Which excitation classes a density-matrix bound needs: NaGeH₃ with Ge–H at 2.3 Å, (6e, 6o)

The model geometry is C3v, with these bond lengths in Å: Na–Ge 2.76; each Ge–H 1.56. Angle: H1–Ge–H2 101°. From there Ge–H1, Ge–H2 and Ge–H3 are set to 2.3 Å, the pieces moving rigidly. H is the Coulomb Hamiltonian of 6 electrons in the 6 natural orbitals of a ¹A′ CASSCF/cc-pVDZ solution, with 20 inner orbitals (15 a′, 5 a″) kept full. This finite model is defined by its integrals in double precision, and its lower bounds say nothing about the continuum.

Orbitals (Cs labels; main atomic weights):
1 (a′): σ(Na–Ge, Ge–H); H 1s 48%, Ge 4p 45%
2 (a′): σ(Ge–H1); H1 1s 40%, Ge 4p 39%
3 (a″): σ(Ge–H2, Ge–H3); H2/H3 1s 60%, Ge 4p 39%
4 (a′): σ*(Ge–H); H 1s 50%, Ge 4p 33%
5 (a′): σ*(Ge–H1); Ge 4p 59%, H1 1s 26%
6 (a″): σ*(Ge–H2, Ge–H3); Ge 4p 59%, H2/H3 1s 40%

The determinant Φ with occupations |222000⟩ lies at −2238.7168 hartree. E is H's lowest singlet eigenvalue, in millihartree (mEh) from there, and −E will be called the correlation energy. If operators are sorted by whether each index is filled or empty in Φ, which classes tighten the lower bound?

Energy bounds are rounded outwards (lower ones down, upper ones up). The gaps and percentages that follow come from the printed numbers.

⟨H⟩ is linear in the one- and two-electron density matrices (the moments), so its minimum under conditions that every state obeys is a lower bound, here certified in interval arithmetic. The minimizing moments are called the optimum. With annihilators a, occupations n = a†a and their total N, ⟨B†B⟩ ≥ 0 for any linear combination B of monomials aa (D), a†a† (Q) or a†a (G). For aaa (T1) or a†aa (T2), the three-electron terms cancel in ⟨B†B + BB†⟩ ≥ 0. The moments are spin-invariant, and obey the sum rules ⟨X(N − 6)⟩ = ⟨XS_z⟩ = 0 for X = 1 or a†a.

Full CI (95 ¹A′ functions) gives a state Ψ with the leading weights |222000⟩ 0.822, |121101⟩ 0.028, |112110⟩ 0.028, |202020⟩ 0.016, |220002⟩ 0.016, |022200⟩ 0.013 and occupations 1.884, 1.869, 1.869, 0.156, 0.111, 0.111. Ψ proves E ≤ −102.5251 and is numerically exact, so a lower bound's gap to that is its own slack. DQG gives E ≥ −105.19 in 0.05 s, a gap of 2.6649 mEh, or 2.6% of the correlation energy.

Write o for an annihilator on the filled orbitals 1, 2 and 3, and v for one on the empty 4, 5 and 6. The column Φ has ⟨B†B⟩, or ⟨B†B + BB†⟩, in Φ for a monomial B on distinct spin orbitals. Moments are uncertified. Barring one class of monomials from the B of DQG gives:
class | monomials | Φ | E ≥ without it | factor on the gap
oo (D) | C(6,2) = 15 | 1 | −107.45 | ×1.85
ov (D) | 6×6 = 36 | 0 | −106.55 | ×1.51
vv (D) | C(6,2) = 15 | 0 | −107.85 | ×2.00
o†o† (Q) | C(6,2) = 15 | 0 | −106.35 | ×1.44
o†v† (Q) | 6×6 = 36 | 0 | −105.84 | ×1.24
v†v† (Q) | C(6,2) = 15 | 1 | −106.21 | ×1.38
o†o (G) | 6×6 = 36 | 0 | −110.09 | ×2.84
o†v (G) | 6×6 = 36 | 0 | −163.8 | ×23.0
v†o (G) | 6×6 = 36 | 1 | −163.7 | ×23.0
v†v (G) | 6×6 = 36 | 0 | −110.46 | ×2.98

Without vv, the optimum violates D, for example on orbitals 1 [σ(Na–Ge, Ge–H)] and 4 [σ*(Ge–H)]. Take B₁ = a₁↓a₁↑ and B₂ = a₄↓a₄↑.
rounded mean of | Ψ | optimum
B₁†B₁ = n₁↑n₁↓ | 0.906 | 0.909
B₂†B₂ = n₄↑n₄↓ | 0.037 | 0.012
B₁†B₂ = a†₁↑a†₁↓a₄↓a₄↑ | −0.116 | −0.160
In the last column the cross term's size exceeds the Cauchy–Schwarz limit √(0.909×0.012) = 0.104. For B = B₁ + 4B₂, ⟨B†B⟩ = 0.909 + 16×0.012 − 8×0.160 = −0.179, against 0.570 in Ψ.

Without o†o†, the optimum violates Q, for example on orbitals 1 [σ(Na–Ge, Ge–H)] and 4 [σ*(Ge–H)]. Take B₁ = a†₄↑a†₄↓ and B₂ = a†₁↑a†₁↓.
rounded mean of | Ψ | optimum
B₁†B₁ = (1−n₄↑)(1−n₄↓) = 1 − n₄↑ − n₄↓ + n₄↑n₄↓ | 0.880 | 0.881
B₂†B₂ = (1−n₁↑)(1−n₁↓) = 1 − n₁↑ − n₁↓ + n₁↑n₁↓ | 0.022 | 0.005
B₁†B₂ = a₄↓a₄↑a†₁↑a†₁↓ = a†₁↑a†₁↓a₄↓a₄↑ | −0.116 | −0.142
In the last column the cross term's size exceeds the Cauchy–Schwarz limit √(0.881×0.005) = 0.066. For B = B₁ + 5B₂, ⟨B†B⟩ = 0.881 + 25×0.005 − 10×0.142 = −0.414, against 0.270 in Ψ.

Without o†v, the optimum violates G, for example on orbitals 1 [σ(Na–Ge, Ge–H)], 2 [σ(Ge–H1)], 3 [σ(Ge–H2, Ge–H3)], 4 [σ*(Ge–H)], 5 [σ*(Ge–H1)] and 6 [σ*(Ge–H2, Ge–H3)]. Take B₁ = a†₆↑a₃↑, B₂ = a†₅↑a₂↑ and B₃ = a†₁↑a₄↑.
rounded mean of | Ψ | optimum
B₁†B₁ = n₃↑(1−n₆↑) = n₃↑ − n₃↑n₆↑ | 0.914 | 0.908
B₂†B₂ = n₂↑(1−n₅↑) = n₂↑ − n₂↑n₅↑ | 0.914 | 0.908
B₃†B₃ = (1−n₁↑)n₄↑ = n₄↑ − n₁↑n₄↑ | 0.032 | 0.092
B₁†B₂ = a†₃↑a₆↑a†₅↑a₂↑ = −a†₃↑a†₅↑a₆↑a₂↑ | −0.015 | −0.001
B₁†B₃ = a†₃↑a₆↑a†₁↑a₄↑ = a†₁↑a†₃↑a₆↑a₄↑ | −0.003 | 0.288
B₂†B₃ = a†₂↑a₅↑a†₁↑a₄↑ = a†₁↑a†₂↑a₅↑a₄↑ | 0.003 | −0.288
For B = B₁ − B₂ − 3B₃, the last column gives ⟨B†B⟩ = 0.908 + 0.908 + 9×0.092 + 2×0.001 − 6×0.288 − 6×0.288 = −0.810, against 2.182 in Ψ.

Now add one three-index class to DQG. An eigenvalue is the least value of a condition's mean square over B with coefficients of norm 1, here at the DQG optimum (– if above −10⁻⁵).
class | monomials | Φ | eigenvalue | E ≥ | gap closed
ooo (T1) | C(6,3) = 20 | 1 | – | −105.19 | 0%
oov (T1) | C(6,2)×6 = 90 | 0 | −0.0086 | −103.974 | 46%
ovv (T1) | 6×C(6,2) = 90 | 0 | −0.0099 | −104.098 | 41%
vvv (T1) | C(6,3) = 20 | 1 | – | −105.19 | 0%
o†oo (T2) | 6×C(6,2) = 90 | 0 | −0.0013 | −105.18 | 0.4%
o†ov (T2) | 6×6×6 = 216 | 0 | −0.0077 | −103.957 | 46%
o†vv (T2) | 6×C(6,2) = 90 | 1 | – | −105.19 | 0%
v†oo (T2) | 6×C(6,2) = 90 | 1 | – | −105.19 | 0%
v†ov (T2) | 6×6×6 = 216 | 0 | −0.0080 | −104.116 | 40%
v†vv (T2) | 6×C(6,2) = 90 | 0 | −0.0045 | −105.08 | 4.1%

Within o†ov, the DQG optimum violates T2, for example on orbitals 1 [σ(Na–Ge, Ge–H)], 2 [σ(Ge–H1)], 3 [σ(Ge–H2, Ge–H3)] and 6 [σ*(Ge–H2, Ge–H3)]. Take B₁ = a†₃↓a₆↓a₂↑, B₂ = a†₃↓a₆↓a₁↑, B₃ = a†₁↓a₆↓a₃↑ and B₄ = a†₂↓a₆↓a₃↑ (braces are anticommutators).
rounded mean of | Ψ | DQG
{B₁†, B₁} = n₂↑(1−n₃↓)n₆↓ + (1−n₂↑)n₃↓(1−n₆↓) = n₃↓ − n₂↑n₃↓ + n₂↑n₆↓ − n₃↓n₆↓ | 0.0741 | 0.0719
{B₂†, B₂} = n₁↑(1−n₃↓)n₆↓ + (1−n₁↑)n₃↓(1−n₆↓) | 0.0550 | 0.0683
{B₃†, B₃} = (1−n₁↓)n₃↑n₆↓ + n₁↓(1−n₃↑)(1−n₆↓) | 0.0252 | 0.0225
{B₄†, B₄} = (1−n₂↓)n₃↑n₆↓ + n₂↓(1−n₃↑)(1−n₆↓) | 0.0269 | 0.0216
{B₁†, B₂} = [(1−n₃↓)n₆↓ − n₃↓(1−n₆↓)]a†₂↑a₁↑ = −(n₃↓ − n₆↓)a†₂↑a₁↑ | 0.0226 | 0.0179
{B₁†, B₃} = [n₆↓ + (1−n₆↓)]a†₁↓a†₂↑a₃↓a₃↑ = a†₁↓a†₂↑a₃↓a₃↑ | 0.0130 | 0.0115
{B₁†, B₄} = −[n₆↓ + (1−n₆↓)]a†₂↑a†₂↓a₃↓a₃↑ = −a†₂↑a†₂↓a₃↓a₃↑ | −0.0115 | −0.0154
{B₂†, B₃} = −[n₆↓ + (1−n₆↓)]a†₁↑a†₁↓a₃↓a₃↑ = −a†₁↑a†₁↓a₃↓a₃↑ | −0.0193 | −0.0283
{B₂†, B₄} = −[n₆↓ + (1−n₆↓)]a†₁↑a†₂↓a₃↓a₃↑ = −a†₁↑a†₂↓a₃↓a₃↑ | 0.0130 | 0.0115
{B₃†, B₄} = −[n₃↑n₆↓ − (1−n₃↑)(1−n₆↓)]a†₂↓a₁↓ = (1 − n₃↑ − n₆↓)a†₂↓a₁↓ | 0.0031 | 0.0050
For B = B₁ − B₂ − 2B₃ + B₄, the last column gives ⟨B†B + BB†⟩ = 0.0719 + 0.0683 + 4×0.0225 + 0.0216 − 2×0.0179 − 4×0.0115 − 2×0.0154 − 4×0.0283 − 2×0.0115 − 4×0.0050 = −0.0170, against 0.0210 in Ψ. Alone, this 4×4 block gives E ≥ −105.04, closing 5.6% of the gap.

Two classes in the same B also bring their cross terms. The best six of the 21 pairs within T1 or T2:
pair | their separate shares | E ≥ | gap closed
o†vv with v†ov | 0% and 40% | −103.352 | 69%
o†ov with v†ov | 46% and 40% | −103.380 | 68%
oov with ovv | 46% and 41% | −103.469 | 65%
ovv with ooo | 41% and 0% | −103.505 | 63%
o†oo with v†ov | 0.4% and 40% | −103.590 | 60%
oov with vvv | 46% and 0% | −103.611 | 59%

Across o†vv and v†ov, the DQG optimum violates T2, for example on orbitals 1 [σ(Na–Ge, Ge–H)], 2 [σ(Ge–H1)], 4 [σ*(Ge–H)], 5 [σ*(Ge–H1)] and 6 [σ*(Ge–H2, Ge–H3)]. Take B₁ = a†₂↑a₅↑a₄↑, B₂ = a†₆↓a₆↑a₂↓, B₃ = a†₅↓a₅↑a₁↓ and B₄ = a†₄↓a₅↑a₂↓, with {B₁†, B₂} = {B₂†, B₃} = 0.
rounded mean of | Ψ | DQG
{B₁†, B₁} = (1−n₂↑)n₄↑n₅↑ + n₂↑(1−n₄↑)(1−n₅↑) = n₂↑ − n₂↑n₄↑ − n₂↑n₅↑ + n₄↑n₅↑ | 0.86694 | 0.86429
{B₂†, B₂} = n₂↓n₆↑(1−n₆↓) + (1−n₂↓)(1−n₆↑)n₆↓ | 0.02895 | 0.02434
{B₃†, B₃} = n₁↓n₅↑(1−n₅↓) + (1−n₁↓)(1−n₅↑)n₅↓ | 0.02916 | 0.02416
{B₄†, B₄} = n₂↓(1−n₄↓)n₅↑ + (1−n₂↓)n₄↓(1−n₅↑) | 0.02233 | 0.01658
{B₁†, B₃} = −[n₅↑ + (1−n₅↑)]a†₄↑a†₅↓a₂↑a₁↓ = −a†₄↑a†₅↓a₂↑a₁↓ | −0.08763 | −0.08744
{B₁†, B₄} = [n₅↑ + (1−n₅↑)]a†₄↑a†₄↓a₂↓a₂↑ = a†₄↑a†₄↓a₂↓a₂↑ | −0.09258 | −0.09217
{B₂†, B₄} = [n₂↓ + (1−n₂↓)]a†₄↓a†₆↑a₆↓a₅↑ = a†₄↓a†₆↑a₆↓a₅↑ | 0.01182 | 0.00942
{B₃†, B₄} = −[n₅↑ + (1−n₅↑)]a†₁↓a†₄↓a₅↓a₂↓ = −a†₁↓a†₄↓a₅↓a₂↓ | 0.01678 | 0.01691
For B = B₁ − 5B₂ − 7B₃ + 14B₄, the last column gives ⟨B†B + BB†⟩ = 0.86429 + 25×0.02434 + 49×0.02416 + 196×0.01658 + 14×0.08744 − 28×0.09217 − 140×0.00942 − 196×0.01691 = −0.08345, against 1.08711 in Ψ. Alone, this 4×4 block gains next to nothing.

Across o†ov and v†ov, the DQG optimum violates T2, for example on orbitals 1 [σ(Na–Ge, Ge–H)], 2 [σ(Ge–H1)], 3 [σ(Ge–H2, Ge–H3)], 4 [σ*(Ge–H)], 5 [σ*(Ge–H1)] and 6 [σ*(Ge–H2, Ge–H3)]. Take B₁ = a†₆↓a₅↑a₃↑, B₂ = a†₃↓a₄↑a₃↑, B₃ = a†₁↓a₆↑a₃↑ and B₄ = a†₂↓a₆↑a₃↑.
rounded mean of | Ψ | DQG
{B₁†, B₁} = n₃↑n₅↑(1−n₆↓) + (1−n₃↑)(1−n₅↑)n₆↓ = n₆↓ + n₃↑n₅↑ − n₃↑n₆↓ − n₅↑n₆↓ | 0.068363 | 0.067853
{B₂†, B₂} = n₃↑(1−n₃↓)n₄↑ + (1−n₃↑)n₃↓(1−n₄↑) | 0.027926 | 0.023185
{B₃†, B₃} = (1−n₁↓)n₃↑n₆↑ + n₁↓(1−n₃↑)(1−n₆↑) | 0.025448 | 0.022770
{B₄†, B₄} = (1−n₂↓)n₃↑n₆↑ + n₂↓(1−n₃↑)(1−n₆↑) | 0.027420 | 0.021740
{B₁†, B₂} = [n₃↑ + (1−n₃↑)]a†₃↓a†₅↑a₆↓a₄↑ = a†₃↓a†₅↑a₆↓a₄↑ | −0.000379 | −0.001425
{B₁†, B₃} = [n₃↑ + (1−n₃↑)]a†₁↓a†₅↑a₆↓a₆↑ = a†₁↓a†₅↑a₆↓a₆↑ | 0.000030 | −0.001491
{B₁†, B₄} = [n₃↑ + (1−n₃↑)]a†₂↓a†₅↑a₆↓a₆↑ = a†₂↓a†₅↑a₆↓a₆↑ | −0.000109 | 0.001811
{B₂†, B₃} = −[n₃↑ + (1−n₃↑)]a†₁↓a†₄↑a₆↑a₃↓ = −a†₁↓a†₄↑a₆↑a₃↓ | −0.016265 | −0.016263
{B₂†, B₄} = −[n₃↑ + (1−n₃↑)]a†₂↓a†₄↑a₆↑a₃↓ = −a†₂↓a†₄↑a₆↑a₃↓ | 0.012525 | 0.011717
{B₃†, B₄} = −[n₃↑n₆↑ − (1−n₃↑)(1−n₆↑)]a†₂↓a₁↓ = (1 − n₃↑ − n₆↑)a†₂↓a₁↓ | 0.003442 | 0.005108
For B = B₁ + 12B₂ + 11B₃ − 9B₄, the last column gives ⟨B†B + BB†⟩ = 0.067853 + 144×0.023185 + 121×0.022770 + 81×0.021740 − 24×0.001425 − 22×0.001491 − 18×0.001811 − 264×0.016263 − 216×0.011717 − 198×0.005108 = −0.012685, against 1.702585 in Ψ. Alone, this 4×4 block gains next to nothing.

From the best pair, classes are added according to the eigenvalue that they expose at the last optimum.
added | eigenvalue | spin-adapted operators | E ≥ | gap over −E | DQG gap closed | seconds
o†vv, v†ov | −0.010 | 117 | −103.352 | 0.81% | 69% | 0.08
o†ov | −0.0027 | 198 | −102.991 | 0.45% | 83% | 0.2
o†oo | −0.0014 | 234 | −102.734 | 0.20% | 92% | 0.2
v†oo | −0.00036 | 270 | −102.6861 | 0.16% | 94% | 0.3
v†vv | −0.00027 | 306 | −102.5561 | 0.030% | 99% | 0.3
ooo, oov, ovv, vvv | not calculated | 396 | −102.5514 | 0.026% | 99.0% | 0.4

With 30% of the operators, o†vv and v†ov bring 70% of what all of T1 and T2 bring.